Weighted clusters for the spin-1/2 XXZ model on a modulated diamond lattice, J = (−1, 0.2, 0.8, 0.4), Δ = 0.5

Spins 1/2 sit on an infinite diamond lattice with a periodic pattern of couplings. Its 3D cell has eight sites (A1 to A4, B1 to B4), and B1(0,1,0) is B1 shifted by (0,1,0) cells. Each cell's 16 bonds form four symmetry classes:
class 1, J₁ = −1: A1–B1, A2–B3, A3–B2, A4–B4 (making dimers)
class 2, J₂ = 0.2: A1–B1(0,1,0), A2–B3(0,−1,0), A3–B2(0,1,0), A4–B4(0,−1,0) (making dimers)
class 3, J₃ = 0.8: B1–B2, B1–B2(1,0,0), B3–B4, B3–B4(1,0,0) (making chains)
class 4, J₄ = 0.4: A1–A2, A1–A2(1,0,0), A3–A4(0,0,−1), A3–A4(1,0,−1) (making chains)
H = Σ J (SˣᵢSˣⱼ + SʸᵢSʸⱼ + Δ SᶻᵢSᶻⱼ) counts each bond once, with Δ = 0.5 and ħ = 1. Bound the ground-state energy per site, e.

Bounds are rounded outwards (lower ones down, upper ones up). Unless stated otherwise, gaps and percentages come from the printed numbers.

Let t₁, t₂, t₃, t₄ be the means of ⟨SˣSˣ + SʸSʸ⟩ over each class and z₁, z₂, z₃, z₄ those of ⟨SᶻSᶻ⟩ over each class. Then e = −0.5 t₁ + 0.1 t₂ + 0.4 t₃ + 0.2 t₄ − 0.25 z₁ + 0.05 z₂ + 0.2 z₃ + 0.1 z₄. One bond splits by its total Sᶻ, with levels −0.375, 0.625, −0.125 in class 1; −0.125, 0.075, 0.025 in class 2; −0.5, 0.3, 0.1 in class 3; −0.25, 0.15, 0.05 in class 4. Term by term, e ≥ −(1/2) × 0.375 − (1/2) × 0.125 − (1/2) × 0.5 − (1/2) × 0.25 = −0.6250.

Any state bounds e from above. These repeat a unit along the given cell vectors, perhaps with commuting or disjoint gates on top, so that interval arithmetic can evaluate them on the infinite lattice.
optimized unit | repeated by | e ≤
16 unentangled spins | (1,0,0) (0,2,0) (0,0,1) | −0.3 + 10⁻⁶
16 spins with 32 commuting gates exp(−iθSᶻSᶻ), one a bond, in local axes | (1,0,0) (0,2,0) (0,0,1) | −0.3336
one 16-site cluster | (1,0,0) (0,2,0) (0,0,1) | −0.3199
one 16-site cluster joined by four 4-site gates | (1,0,0) (0,2,0) (0,0,1) | −0.3341

For Anderson's cluster bound, spread one cell's total couplings, −4 for t₁, 0.8 for t₂, 3.2 for t₃, 1.6 for t₄, −2 for z₁, 0.4 for z₂, 1.6 for z₃ and 0.8 for z₄, over the matching terms in a cluster, to make an operator W. Averaged over its symmetry copies, ⟨W⟩ = 8e in the ground state, so e ≥ λ/8 for its lowest eigenvalue λ. The weights can be tuned, and other terms added with weights that cancel over equivalent places, since neither changes that average. These are five of 38 clusters tried with tuned weights, each the best trade-off of bound and simplicity in its size range, except IV, picked as a weaker contrast:
I, B1 with its four neighbours and four further sites: B1, A1(0,−1,0), A1, B2, B2(1,0,0), A2(0,−1,0), A2(1,−1,0), A2, A2(1,0,0)
II, B1 with its four neighbours and six further sites: B1, A1(0,−1,0), A1, B2, B2(1,0,0), A2(0,−1,0), A2(1,−1,0), A2, A2(1,0,0), B1(1,0,0), B1(−1,0,0)
III, a class-1 bond with its six neighbours and four further sites: A1, B1, A1(0,−1,0), B1(0,1,0), A2, A2(1,0,0), B2, B2(1,0,0), A1(1,0,0), A1(−1,0,0), B1(1,0,0), B1(−1,0,0)
IV, a class-3 bond with its six neighbours and four further sites: B1, B2, A1(0,−1,0), A3(0,−1,0), A1, A3, B1(−1,0,0), B2(1,0,0), A1(−1,−1,0), A3(1,−1,0), A2(0,−1,0), A4(1,−1,−1)
V, a class-1 bond with its six neighbours and six further sites: A1, B1, A1(0,−1,0), B1(0,1,0), A2, A2(1,0,0), B2, B2(1,0,0), A1(1,0,0), A1(−1,0,0), B1(1,0,0), B1(−1,0,0), A3, A3(1,0,0)

The table has certified lower bounds on e, with the number of free weights in brackets. The gap is from a row's best bound to the best trial state's energy, relative to that energy's magnitude, 0.3341.
cluster | sites | bonds by class | equal weights | tuned weights | added pair terms | gap | seconds
I | 9 | 1+1+2+4 | −0.3698 | −0.3664 (2) | −0.3660 (6) | 9.5% | 0.3
II | 11 | 1+1+4+4 | −0.3943 | −0.3609 (4) | −0.3574 (14) | 7.0% | 0.9
III | 12 | 3+2+4+4 | −0.3763 | −0.3590 (8) | −0.3558 (20) | 6.5% | 2
IV | 12 | 2+4+3+4 | −0.3850 | −0.3769 (6) | −0.3695 (22) | 11% | 2
V | 14 | 5+2+4+4 | −0.3699 | −0.3548 (10) | −0.3510 (36) | 5.1% | 14
On V, tuned weights close 42% of the gap from −0.3699 and added pair terms 11%. The 11 sites of II beat the 12 of IV by 0.0121.

Number the sites of V from 1 to 14. Each row's terms share its weight evenly.
for | terms | equal weight | mean in a ground state of that W | tuned weight
t₁ | 1–2 | −0.8 | 0.224 | −3.1
t₁ | 7–13, 8–14 | −1.6 | 0.277 | −0.9
t₁ | 9–11, 10–12 | −1.6 | 0.268 | 0
t₂ | 1–4 | 0.4 | −0.339 | 0.3
t₂ | 2–3 | 0.4 | −0.304 | 0.5
t₃ | 2–7, 2–8 | 1.6 | −0.271 | 3
t₃ | 7–12, 8–11 | 1.6 | −0.347 | 0.2
t₄ | 1–5, 1–6 | 0.8 | −0.256 | 1.5
t₄ | 5–10, 6–9 | 0.8 | −0.368 | 0.1
z₁ | 1–2 | −0.4 | −0.018 | −1.7
z₁ | 7–13, 8–14 | −0.8 | −0.047 | −0.3
z₁ | 9–11, 10–12 | −0.8 | −0.054 | 0
z₂ | 1–4 | 0.2 | −0.101 | 0.2
z₂ | 2–3 | 0.2 | −0.070 | 0.2
z₃ | 2–7, 2–8 | 0.8 | −0.066 | 0.6
z₃ | 7–12, 8–11 | 0.8 | −0.112 | 1
z₄ | 1–5, 1–6 | 0.4 | −0.059 | 0.6
z₄ | 5–10, 6–9 | 0.4 | −0.129 | 0.2
Equal weights let t₃ be −0.347 on 7–12 but −0.271 on the equivalent 2–7. Tuning gives these two terms the weights 0.10 and 1.5, and both means become −0.302 in a mixture of the tuned W's lowest states. For total Sᶻ = 0, 1, 2, 3, 4, W's lowest levels are −2.8385, −2.8306, −2.7992, −2.7251, −2.5741, and no other sector goes below the least of them. With these rounded weights, interval Cholesky factorization proves W ≥ −2.8386, so e ≥ −0.3549. The table's −0.3548 comes from a separate certificate, with the weights tuned to seven decimals.

That optimum still tells apart operators that the lattice makes equivalent. Added terms equalize the sets (a), (b) and (c) in turn, each the best of up to four tried, using six of the 26 further free weights.
set | added terms | mean just before its turn | weight
(a) | SˣSˣ + SʸSʸ on 1–7, 1–8 | −0.240 | −0.01
(a) | SˣSˣ + SʸSʸ on 2–13, 2–14 | −0.226 | 0.26
(a) | SˣSˣ + SʸSʸ on 7–10, 8–9 | −0.213 | 0.15
(a) | SˣSˣ + SʸSʸ on 11–14, 12–13 | −0.275 | −0.4
(b) | SˣSˣ + SʸSʸ on 1–9, 1–10 | 0.221 | −0.38
(b) | SˣSˣ + SʸSʸ on 5–6 | 0.250 | 0.23
(b) | SˣSˣ + SʸSʸ on 13–14 | 0.273 | 0.15
(c) | SˣSˣ + SʸSʸ on 7–9, 8–10 | −0.223 | 0.14
(c) | SˣSˣ + SʸSʸ on 11–13, 12–14 | −0.284 | −0.14
The 18 earlier weights are now −2.75, −1.14, −0.11, 0.23, 0.57, 2.51, 0.69, 1.98, −0.38, −1.23, −0.66, −0.11, 0.32, 0.08, 1.22, 0.38, −0.01, 0.81. With this rounding, W ≥ −2.8181, so e ≥ −0.3523, a gain of 0.0026. With unrounded weights, the three steps bring 48%, 31% and 21% of the gain. The table's −0.3510 comes from a separate certificate, with all 36 free weights tuned to seven decimals.

The best lower bound is the table's entry for V with added pair terms, whose certificate isn't printed. So −0.3510 ≤ e ≤ −0.3341, which is 0.0341 to 0.0510 below the unentangled state's −0.3. Quantum Monte Carlo on 2048 sites at temperature 1/40 gives an uncertified −0.3389 ± 0.0001, 72% of the way from the lower bound to the upper.
uncertified mean | optimum of cluster V | best trial state | difference × coefficient in e
t₁ | 0.2706 | 0.2668 | 0.0019
t₂ | −0.2542 | −0.2187 | 0.0036
t₃ | −0.2985 | −0.2915 | 0.0028
t₄ | −0.2979 | −0.2714 | 0.0053
z₁ | −0.0426 | −0.0384 | −0.0011
z₂ | −0.0237 | −0.0059 | 0.0009
z₃ | −0.0712 | −0.0682 | 0.0006
z₄ | −0.0647 | −0.0369 | 0.0028
The last column adds up to 0.0168, which differs from cluster V's gap of 0.0169 owing to rounding.

Retuning cluster III, without added terms, at other values of Δ gives these bounds, beside some of its uncertified means:
Δ | e ≥ | z₁ | z₂ | z₃ | z₄
−0.1 | −0.3698 | −0.14 | −0.01 | −0.04 | −0.03
0.1 | −0.3619 | −0.12 | −0.02 | −0.05 | −0.04
0.3 | −0.3581 | −0.09 | −0.02 | −0.06 | −0.05
0.7 | −0.3651 | −0.02 | −0.03 | −0.09 | −0.08
0.9 | −0.3783 | 0.04 | −0.06 | −0.12 | −0.11
1.3 | −0.4453 | 0.18 | −0.19 | −0.20 | −0.21
Used as a trial state at another Δ, the original ground state has energy e + (−0.5 z₁ + 0.1 z₂ + 0.4 z₃ + 0.2 z₄)(Δ − 0.5), which can't be below that row's bound. Since e ≤ −0.3341, Δ = 0.9 gives −0.5 z₁ + 0.1 z₂ + 0.4 z₃ + 0.2 z₄ ≥ (−0.3783 + 0.3341)/0.4 ≥ −0.111 and Δ = −0.1 gives −0.5 z₁ + 0.1 z₂ + 0.4 z₃ + 0.2 z₄ ≤ (−0.3698 + 0.3341)/(−0.6) ≤ 0.060.